A self-gravitating Bose mixture of 6 + 5 particles with masses 1 and 5

In the 3D continuum (ħ = 1), 6 bosons A of mass 1 and 5 bosons B of mass 5 attract through −g/r, with g = 1 for AA, 25 for BB and 5 for AB. Bound the lowest energy E at zero total momentum.

Final and intermediate bounds are rounded outwards (lower ones down, upper ones up). Gaps come from the printed bounds.

1. Sharing the kinetic energy. Give like pairs k = (pᵢ − pⱼ)/2, and unlike ones, with i in A, k = xpᵢ − ypⱼ, where x + y = 1. Each k is conjugate to its pair's separation, so if the kinetic energy is Σ ak², H is a sum of hydrogen atoms, each at least −g²/(4a). Let S and S′ be each species' sum of p², and ±Q its total momentum. Then Σ k² is (6S − Q²)/4 over AA, (5S′ − Q²)/4 over BB, and 5x²S + 6y²S′ + 2xyQ² over AB. Matching the kinetic energy fixes the three a. The best x below comes from a scan.
x = 5/6: (2/31)(6S − Q²)/4 + (2/31)(5S′ − Q²)/4 + (18/155)(125S/36 + S′/6 + 5Q²/18) = S/2 + S′/10,
so E ≥ −(15·1²/(2/31) + 10·25²/(2/31) + 30·5²/(18/155))/4 = −621395/24 ≥ −25900.
x = 0.9: (10/867)(6S − Q²)/4 + (322/4335)(5S′ − Q²)/4 + (310/2601)(4.05S + 0.06S′ + 0.18Q²) = S/2 + S′/10,
so E ≥ −(15·1²/(10/867) + 10·25²/(322/4335) + 30·5²/(310/2601))/4 ≥ −22940.

2. Local energy. For ψ > 0, E is at least the least Hψ/ψ (Barta). Take a product of e^(−cr) over pairs, with c = μg and μ the reduced mass. Every 1/r cancels, each pair leaves −c²/(2μ), and each angle leaves −w cos θ, with w the product of the corner's two c over its mass. Maximize each triangle's three angles together. With unit vectors eᵢ along the opposite sides, taken round the triangle, Σ wᵢ cos θᵢ = w₁w₂w₃(Σ 1/wᵢ² − |Σ eᵢ/wᵢ|²)/2. Drop the square, unless one 1/w outweighs the other two: then the maximum is on a line, the two larger w less the smallest. Here c = 1/2 for AA, 125/2 for BB and 25/6 for AB, and the pairs leave −15·(1/4) − 10·(3125/4) − 30·(125/12) = −32515/4.
20 triangles AAA: w = 1/4, 1/4, 1/4 give at most 3·(1/4)/2 = 0.375
75 triangles AAB: w = 25/12, 25/12, 125/36 give at most ((125/36)·(25/12)/(25/12) + (125/36)·(25/12)/(25/12) + (25/12)·(25/12)/(125/36))/2 ≤ 4.098
60 triangles ABB: w = 625/36, 625/12, 625/12 give at most 625/12 + 625/12 − 625/36 ≤ 86.81
Ten triangles BBB: w = 3125/4, 3125/4, 3125/4 give at most 3·(3125/4)/2 ≤ 1172
So E ≥ −32515/4 − 20·0.375 − 75·4.098 − 60·86.81 − 10·1172 ≥ −25380.

3. Product states. Any state bounds E from above, by −V²/(4T) after the best dilation, where V is its attraction and T its kinetic energy less the centre of mass's. N particles of mass m add N(1/m − 1/31)⟨p²⟩/2 to T. Clouds from e^(−ar) and e^(−br) have ⟨1/r₁₂⟩ = ab(a² + 3ab + b²)/(a + b)³, which is 5a/8 at a = b. For e^(−ar²/2) and e^(−br²/2) it's 2√(ab/(π(a + b))). T is 90/31 of an A's ⟨p²⟩ plus 13/31 of a B's.
With A in e^(−r) and B in e^(−7r), T = 90/31 + (13/31)·49 = 727/31 and V = 15·5·1/8 + 250·5·7/8 + 150·7·(1² + 3·7 + 7²)/8³ ≥ 1248.7. So E ≤ −1248.7²/(4·(727/31)) ≤ −16620.
With A in e^(−r²/2) and B in e^(−20r²), T = 1.5·(90/31 + (13/31)·40) = 915/31 and V = (2/√π)(15·√(1/2) + 250·√20 + 150·√(40/41)) ≥ 1440.7. So E ≤ −1440.7²/(4·(915/31)) ≤ −17580.

Result: −22940 ≤ E ≤ −17580. Relative to the trial state's total binding, 17580, the gaps are 47.3% (shared kinetic energy at x = 5/6), 30.5% (shared kinetic energy at x = 0.9) and 44.4% (local energy).

Second case. 6 bosons A of mass 1 and 5 bosons B of mass 5 attract through −g/r, with g = 1 for AA, 1 for BB and 1 for AB.

1. Sharing the kinetic energy.
x = 5/6: (2/31)(6S − Q²)/4 + (2/31)(5S′ − Q²)/4 + (18/155)(125S/36 + S′/6 + 5Q²/18) = S/2 + S′/10,
so E ≥ −(15·1²/(2/31) + 10·1²/(2/31) + 30·1²/(18/155))/4 = −3875/24 ≥ −161.5.
x = 0.78: (2330/22707)(6S − Q²)/4 + (6082/113535)(5S′ − Q²)/4 + (7750/68121)(3.042S + 0.2904S′ + 0.3432Q²) = S/2 + S′/10,
so E ≥ −(15·1²/(2330/22707) + 10·1²/(6082/113535) + 30·1²/(7750/68121))/4 ≥ −149.2.

2. Local energy. Here c = 1/2 for AA, 5/2 for BB and 5/6 for AB, and the pairs leave −15·(1/4) − 10·(5/4) − 30·(5/12) = −115/4.
20 triangles AAA: w = 1/4, 1/4, 1/4 give at most 3·(1/4)/2 = 0.375
75 triangles AAB: w = 5/12, 5/12, 5/36 give at most 5/12 + 5/12 − 5/36 ≤ 0.6945
60 triangles ABB: w = 25/36, 5/12, 5/12 give at most ((25/36)·(5/12)/(5/12) + (25/36)·(5/12)/(5/12) + (5/12)·(5/12)/(25/36))/2 ≤ 0.8195
Ten triangles BBB: w = 5/4, 5/4, 5/4 give at most 3·(5/4)/2 = 1.875
So E ≥ −115/4 − 20·0.375 − 75·0.6945 − 60·0.8195 − 10·1.875 ≥ −156.3.

3. Product states. T is 90/31 of an A's ⟨p²⟩ plus 13/31 of a B's.
With A in e^(−5r) and B in e^(−11r), T = (90/31)·25 + (13/31)·121 = 3823/31 and V = 15·5·5/8 + 10·5·11/8 + 30·5·11·(5² + 3·5·11 + 11²)/16³ ≥ 240.90. So E ≤ −240.90²/(4·(3823/31)) ≤ −117.6.
With A in e^(−r²/2) and B in e^(−2r²), T = 1.5·(90/31 + (13/31)·4) = 213/31 and V = (2/√π)(15·√(1/2) + 10·√2 + 30·√0.8) ≥ 58.203. So E ≤ −58.203²/(4·(213/31)) ≤ −123.2.

Result: −149.2 ≤ E ≤ −123.2. Relative to the trial state's total binding, 123.2, the gaps are 31.1% (shared kinetic energy at x = 5/6), 21.1% (shared kinetic energy at x = 0.78) and 26.9% (local energy). Alone, each species' energy is at least −N²(N − 1)mg²/16 (Hall–Post), or −45/4 − 125/4 in all, so mixing gains at least 80.7.

Third case. 6 bosons A of mass 1 and 5 bosons B of mass 5 attract through −g/r, with g = 2 for AA, 1 for BB and 1 for AB.

1. Sharing the kinetic energy.
x = 5/6: (2/31)(6S − Q²)/4 + (2/31)(5S′ − Q²)/4 + (18/155)(125S/36 + S′/6 + 5Q²/18) = S/2 + S′/10,
so E ≥ −(15·2²/(2/31) + 10·1²/(2/31) + 30·1²/(18/155))/4 = −2015/6 ≥ −335.9.
x = 0.72: (205/1452)(6S − Q²)/4 + (277/7260)(5S′ − Q²)/4 + (3875/34848)(2.592S + 0.4704S′ + 0.4032Q²) = S/2 + S′/10,
so E ≥ −(15·2²/(205/1452) + 10·1²/(277/7260) + 30·1²/(3875/34848))/4 ≥ −239.3.

2. Local energy. Here c = 1 for AA, 5/2 for BB and 5/6 for AB, and the pairs leave −15 − 10·(5/4) − 30·(5/12) = −40.
20 triangles AAA: w = 1, 1, 1 give at most 3·1/2 = 1.5
75 triangles AAB: w = 5/6, 5/6, 5/36 give at most 5/6 + 5/6 − 5/36 ≤ 1.528
60 triangles ABB: w = 25/36, 5/12, 5/12 give at most ((25/36)·(5/12)/(5/12) + (25/36)·(5/12)/(5/12) + (5/12)·(5/12)/(25/36))/2 ≤ 0.8195
Ten triangles BBB: w = 5/4, 5/4, 5/4 give at most 3·(5/4)/2 = 1.875
So E ≥ −40 − 20·1.5 − 75·1.528 − 60·0.8195 − 10·1.875 ≥ −252.6.

3. Product states. T is 90/31 of an A's ⟨p²⟩ plus 13/31 of a B's.
With A in e^(−7r) and B in e^(−13r), T = (90/31)·49 + (13/31)·169 = 6607/31 and V = 30·5·7/8 + 10·5·13/8 + 30·7·13·(7² + 3·7·13 + 13²)/20³ ≥ 380.05. So E ≤ −380.05²/(4·(6607/31)) ≤ −169.4.
With A in e^(−r²/2) and B in e^(−3r²/2), T = 1.5·(90/31 + (13/31)·3) = 387/62 and V = (2/√π)(30·√(1/2) + 10·√(3/2) + 30·√(3/4)) ≥ 67.072. So E ≤ −67.072²/(4·(387/62)) ≤ −180.1.

Result: −239.3 ≤ E ≤ −180.1. Relative to the trial state's total binding, 180.1, the gaps are 86.5% (shared kinetic energy at x = 5/6), 32.9% (shared kinetic energy at x = 0.72) and 40.3% (local energy). Alone, each species' energy is at least −N²(N − 1)mg²/16 (Hall–Post), or −45 − 125/4 in all, so mixing gains at least 103.8.